A particle in a polyiamond of 26 triangles

·· ·· ·· ·· ▲A ▼B ▲C ▼D ▲E ·· ··
·· ·· ·· ▲F ▼G ▲H ▼I ▲J ▼K ·· ··
▲L ▼M ▲N ▼O ▲P ▼Q ▲R ▼S ▲T ▼U ▲V
·· ·· ▼W ·· ▼X ▲Y ▼Z ·· ·· ·· ··

These equilateral triangles of side 1 are joined along their common edges. Bound the lowest eigenvalue λ₁ of the continuum −∇² with hard walls. How fast do the bounds converge?

Bounds are rounded outwards (lower ones down, upper ones up), and the tabulated levels μ are rounded down. Gaps and errors come from the printed numbers.

The area is 13√3/2, so Faber–Krahn gives λ₁ ≥ 1.613. Along the three lattice directions, chord lengths ℓ are at most (6, 4, 3) in O, P, Q, R and S; (4, 3, 3) in A, B, C, F, G, H, I and J; (6, 4, 2) in N. Each chord costs at least π²/ℓ², |∇ψ|² is 2/3 of the three squared derivatives' sum, and no triangle, listed or not, has a smaller Σ1/ℓ² than the first, so λ₁ ≥ (2π²/3)(1/36 + 1/16 + 1/9) ≥ 1.325.

Crouzeix–Raviart functions are linear on each triangle and match only at edge midpoints. Their lowest level μ obeys μu = 16u − 4s, where s sums u over the other edges of an edge's two triangles. By Collatz–Wielandt, the largest s/u for any positive u on the 30 inner edges bounds μ from below:

edge | u | s | s/u ≤
AB | 21 | 39 + 33 = 72 | 3.429
AG | 39 | 21 + 43 + 72 = 136 | 3.488
BC | 33 | 21 + 31 + 62 = 114 | 3.455
CD | 31 | 33 + 62 + 14 = 109 | 3.517
CI | 62 | 33 + 31 + 83 + 71 = 218 | 3.517
DE | 14 | 31 + 17 = 48 | 3.429
EK | 17 | 14 + 43 = 57 | 3.353
FG | 43 | 39 + 38 + 72 = 149 | 3.466
FO | 38 | 43 + 35 + 54 = 132 | 3.474
GH | 72 | 39 + 43 + 83 + 87 = 252 | 3.500
HI | 83 | 62 + 72 + 87 + 71 = 292 | 3.519
HQ | 87 | 72 + 83 + 74 + 77 = 306 | 3.518
IJ | 71 | 62 + 83 + 43 + 62 = 250 | 3.522
JK | 43 | 17 + 71 + 62 = 150 | 3.489
JS | 62 | 71 + 43 + 64 + 40 = 218 | 3.517
LM | 5 | 16 | 3.200
MN | 16 | 5 + 35 + 15 = 55 | 3.438
NO | 35 | 38 + 16 + 15 + 54 = 123 | 3.515
NW | 15 | 16 + 35 = 51 | 3.400
OP | 54 | 38 + 35 + 74 + 42 = 189 | 3.500
PQ | 74 | 87 + 54 + 42 + 77 = 260 | 3.514
PX | 42 | 54 + 74 + 18 = 146 | 3.477
QR | 77 | 87 + 74 + 64 + 46 = 271 | 3.520
RS | 64 | 62 + 77 + 46 + 40 = 225 | 3.516
RZ | 46 | 77 + 64 + 19 = 160 | 3.479
ST | 40 | 62 + 64 + 13 = 139 | 3.475
TU | 13 | 40 + 4 = 44 | 3.385
UV | 4 | 13 | 3.250
XY | 18 | 42 + 19 = 61 | 3.389
YZ | 19 | 46 + 18 = 64 | 3.369

So μ ≥ 16 − 4×250/71 = 136/71, from IJ. Liu's bound 1/λ₁ ≤ 1/μ + (0.1893h)² allows for what such functions miss on triangles of side h. With h = 1 it gives λ₁ ≥ 1.792. From above, take a continuous piecewise linear ψ with these values on the lattice with h = 1/2, where dots lie on the wall:

                     ·   ·   ·   ·   ·
                   ·   5   7   6   4   ·
                 ·   8  12  13   9   4   ·
               ·   8  15  17  14   7   ·
     ·   ·   ·   6  13  17  16  10   ·   ·   ·
   ·   0   1   3   8  13  14  10   4   1   0   ·
 ·   ·   ·   1   ·   7  10   7   ·   ·   ·   ·   ·
           ·   ·   ·   4   4   ·
             ·       ·   ·   ·

With Σψ² = 3060 and Σψψ′ = 7892 over neighbouring pairs, λ₁ ≤ 32(9180 − 7892)/(9180 + 7892) ≤ 2.415. On finer meshes, the same two methods give:

h | edges | μ | lower | upper | gap/upper | time
1/2 | 138 | 2.1492 | 2.1086 | 2.4041 | 12% | 20 ms
1/4 | 588 | 2.2107 | 2.1998 | 2.3004 | 4.4% | 30 ms
1/8 | 2424 | 2.233975 | 2.23118 | 2.26707 | 1.6% | 80 ms
1/16 | 9840 | 2.24291 | 2.24220 | 2.25566 | 0.60% | 0.7 s (also bounding λ₂ to λ₅)

Given λ₂ ≥ 4.9 from the last mesh, Lehmann–Goerisch with 2481 quartic functions narrows this to 2.248847 ≤ λ₁ ≤ 2.248898.

Against λ₁ ≈ 2.24887, halving h divides the lower bound's error by 2.86, 2.77 and 2.65 in turn, and the upper bound's by 3.01, 2.83 and 2.68. The widest corners are 300°, where ψ grows as r^(3/5), so the factor should tend to 2^(6/5) = 2.30 rather than 4.